The zero-point energy of springs on a trigonal bipyramid

Each site has a position x and a momentum p = −i∂/∂x. Enclose the lowest eigenvalue E₀ of
  (a) 2H = Σ pᵢ² + 4x₁² + 4x₂² + 4x₃² + 3x₄² + 3x₅² + (x₁ − x₂)² + (x₁ − x₃)² + (x₁ − x₄)² + (x₁ − x₅)² + (x₂ − x₃)² + (x₂ − x₄)² + (x₂ − x₅)² + (x₃ − x₄)² + (x₃ − x₅)²
  (b) 2H = Σ pᵢ² + 2x₁² + 2x₂² + 2x₃² + x₄² + x₅² + 3(x₁ − x₂)² + 3(x₁ − x₃)² + 4(x₁ − x₄)² + 4(x₁ − x₅)² + 3(x₂ − x₃)² + 4(x₂ − x₄)² + 4(x₂ − x₅)² + 4(x₃ − x₄)² + 4(x₃ − x₅)²
  (c) 2H = Σ pᵢ² + 3x₁² + 3x₂² + 3x₃² + x₄² + x₅² + 4(x₁ − x₂)² + 4(x₁ − x₃)² + 4(x₁ − x₄)² + 4(x₁ − x₅)² + 4(x₂ − x₃)² + 4(x₂ − x₄)² + 4(x₂ − x₅)² + 4(x₃ − x₄)² + 4(x₃ − x₅)²

Bounds are rounded outwards (lower ones down, upper ones up), and the rounded matrix W has its diagonal lowered where the proof needs it. Percentages come from the rounded numbers as printed.

(a) The potential is xᵀKx/2, with K = [[8, −1, −1, −1, −1], [−1, 8, −1, −1, −1], [−1, −1, 8, −1, −1], [−1, −1, −1, 6, 0], [−1, −1, −1, 0, 6]]. Dropping the springs gives E₀ ≥ 3 + √3 ≥ 4.7320, and a product of Gaussians gives E₀ ≤ ½Σ√Kᵢᵢ = 3√2 + √6 ≤ 6.6922. The exact answer is ½ tr √K, so let W be a rounded, symmetric √K. With A = ∇ + Wx and R = K − W², 2H = A†·A + ΣWᵢᵢ + xᵀRx. If R is diagonally dominant then R ⪰ 0, and ½ tr W is a lower bound. The energy of the state exp(−xᵀWx/2) exceeds that by ¼ tr(RW⁻¹), which is at most (tr R)/(4w) if W ⪰ w > 0.

Take W = [[2.7, −0.2, −0.2, −0.2, −0.2], [−0.2, 2.7, −0.2, −0.2, −0.2], [−0.2, −0.2, 2.7, −0.2, −0.2], [−0.2, −0.2, −0.2, 2.3, 0], [−0.2, −0.2, −0.2, 0, 2.3]].
Then R = [[0.55, −0.04, −0.04, −0.08, −0.08], [−0.04, 0.55, −0.04, −0.08, −0.08], [−0.04, −0.04, 0.55, −0.08, −0.08], [−0.08, −0.08, −0.08, 0.59, −0.12], [−0.08, −0.08, −0.08, −0.12, 0.59]], whose diagonal dominates by 0.31, 0.31, 0.31, 0.23, 0.23. So E₀ ≥ 6.35. Gershgorin's discs give w = 1.7, and E₀ ≤ 6.35 + 2.83/(4·1.7) = 4601/680 ≤ 6.7662, which does not improve on the earlier upper bound.

Take W = [[2.75, −0.2, −0.2, −0.2, −0.2], [−0.2, 2.75, −0.2, −0.2, −0.2], [−0.2, −0.2, 2.75, −0.2, −0.2], [−0.2, −0.2, −0.2, 2.35, −0.05], [−0.2, −0.2, −0.2, −0.05, 2.35]].
Then R = [[0.2775, −0.02, −0.02, −0.07, −0.07], [−0.02, 0.2775, −0.02, −0.07, −0.07], [−0.02, −0.02, 0.2775, −0.07, −0.07], [−0.07, −0.07, −0.07, 0.355, 0.115], [−0.07, −0.07, −0.07, 0.115, 0.355]], whose diagonal dominates by 0.0975, 0.0975, 0.0975, 0.03, 0.03. So E₀ ≥ 6.475. Gershgorin's discs give w = 1.7, and E₀ ≤ 6.475 + 1.5425/(4·1.7) ≤ 6.7019, which does not improve on the earlier upper bound.

Hence 6.475 ≤ E₀ ≤ 6.6922, a gap of 11% of the upper bound on what the springs add (6.6922 − 4.732 = 1.9602). Numerically (uncertified) E₀ ≈ 6.6203, so the lower bound has 67% of the slack.

(b) Now K = [[16, −3, −3, −4, −4], [−3, 16, −3, −4, −4], [−3, −3, 16, −4, −4], [−4, −4, −4, 13, 0], [−4, −4, −4, 0, 13]]. Without springs, E₀ ≥ 1 + 3√2/2 ≥ 3.1213, and a product of Gaussians gives E₀ ≤ ½Σ√Kᵢᵢ = 6 + √13 ≤ 9.6056.

Keeping only the diagonal and the bonds, take W = [[3.7, −0.6, −0.6, −0.7, −0.7], [−0.6, 3.7, −0.6, −0.7, −0.7], [−0.6, −0.6, 3.7, −0.7, −0.7], [−0.7, −0.7, −0.7, 3.1, 0], [−0.7, −0.7, −0.7, 0, 3.1]].
Then R = [[0.61, 0.1, 0.1, −0.08, −0.08], [0.1, 0.61, 0.1, −0.08, −0.08], [0.1, 0.1, 0.61, −0.08, −0.08], [−0.08, −0.08, −0.08, 1.92, −1.47], [−0.08, −0.08, −0.08, −1.47, 1.92]], whose diagonal dominates by 0.25, 0.25, 0.25, 0.21, 0.21. So E₀ ≥ 8.65. Gershgorin's discs give w = 1, and E₀ ≤ 8.65 + 5.67/(4·1) = 10.0675, which does not improve on the earlier upper bound.

Take W = [[3.7, −0.55, −0.55, −0.7, −0.7], [−0.55, 3.7, −0.55, −0.7, −0.7], [−0.55, −0.55, 3.7, −0.7, −0.7], [−0.7, −0.7, −0.7, 3.3, −0.2], [−0.7, −0.7, −0.7, −0.2, 3.3]].
Then R = [[0.725, −0.2125, −0.2125, −0.01, −0.01], [−0.2125, 0.725, −0.2125, −0.01, −0.01], [−0.2125, −0.2125, 0.725, −0.01, −0.01], [−0.01, −0.01, −0.01, 0.6, −0.15], [−0.01, −0.01, −0.01, −0.15, 0.6]], whose diagonal dominates by 0.28, 0.28, 0.28, 0.42, 0.42. So E₀ ≥ 8.85. Gershgorin's discs give w = 1, and E₀ ≤ 8.85 + 3.375/(4·1) = 1551/160 ≤ 9.6938, which does not improve on the earlier upper bound.

Hence 8.85 ≤ E₀ ≤ 9.6056, a gap of 12% of the upper bound on what the springs add (9.6056 − 3.1213 = 6.4843). Numerically E₀ ≈ 9.1054, so the upper bound has 66% of the slack.

(c) Now K = [[19, −4, −4, −4, −4], [−4, 19, −4, −4, −4], [−4, −4, 19, −4, −4], [−4, −4, −4, 13, 0], [−4, −4, −4, 0, 13]]. Without springs, E₀ ≥ 1 + 3√3/2 ≥ 3.5980, and a product of Gaussians gives E₀ ≤ ½Σ√Kᵢᵢ = √13 + 3√19/2 ≤ 10.1439.

Keeping only the diagonal and the bonds, take W = [[3.9, −0.6, −0.6, −0.7, −0.7], [−0.6, 3.9, −0.6, −0.7, −0.7], [−0.6, −0.6, 3.9, −0.7, −0.7], [−0.7, −0.7, −0.7, 3.1, 0], [−0.7, −0.7, −0.7, 0, 3.1]].
Then R = [[2.09, −0.66, −0.66, 0.06, 0.06], [−0.66, 2.09, −0.66, 0.06, 0.06], [−0.66, −0.66, 2.09, 0.06, 0.06], [0.06, 0.06, 0.06, 1.92, −1.47], [0.06, 0.06, 0.06, −1.47, 1.92]], whose diagonal dominates by 0.65, 0.65, 0.65, 0.27, 0.27. So E₀ ≥ 8.95. Gershgorin's discs give w = 1, and E₀ ≤ 8.95 + 10.11/(4·1) = 11.4775, which does not improve on the earlier upper bound.

Take W = [[4.12, −0.62, −0.62, −0.66, −0.66], [−0.62, 4.12, −0.62, −0.66, −0.66], [−0.62, −0.62, 4.12, −0.66, −0.66], [−0.66, −0.66, −0.66, 3.38, −0.18], [−0.66, −0.66, −0.66, −0.18, 3.38]].
Then R = [[0.3856, −0.1468, −0.1468, 0.0128, 0.0128], [−0.1468, 0.3856, −0.1468, 0.0128, 0.0128], [−0.1468, −0.1468, 0.3856, 0.0128, 0.0128], [0.0128, 0.0128, 0.0128, 0.2364, −0.09], [0.0128, 0.0128, 0.0128, −0.09, 0.2364]], whose diagonal dominates by 0.0664, 0.0664, 0.0664, 0.108, 0.108. So E₀ ≥ 9.56. Gershgorin's discs give w = 1.22, and E₀ ≤ 9.56 + 1.6296/(4·1.22) ≤ 9.8940.

Hence 9.56 ≤ E₀ ≤ 9.8940, a gap of 5.3% of the upper bound on what the springs add (9.894 − 3.598 = 6.296). Numerically E₀ ≈ 9.6691, so the upper bound has 67% of the slack.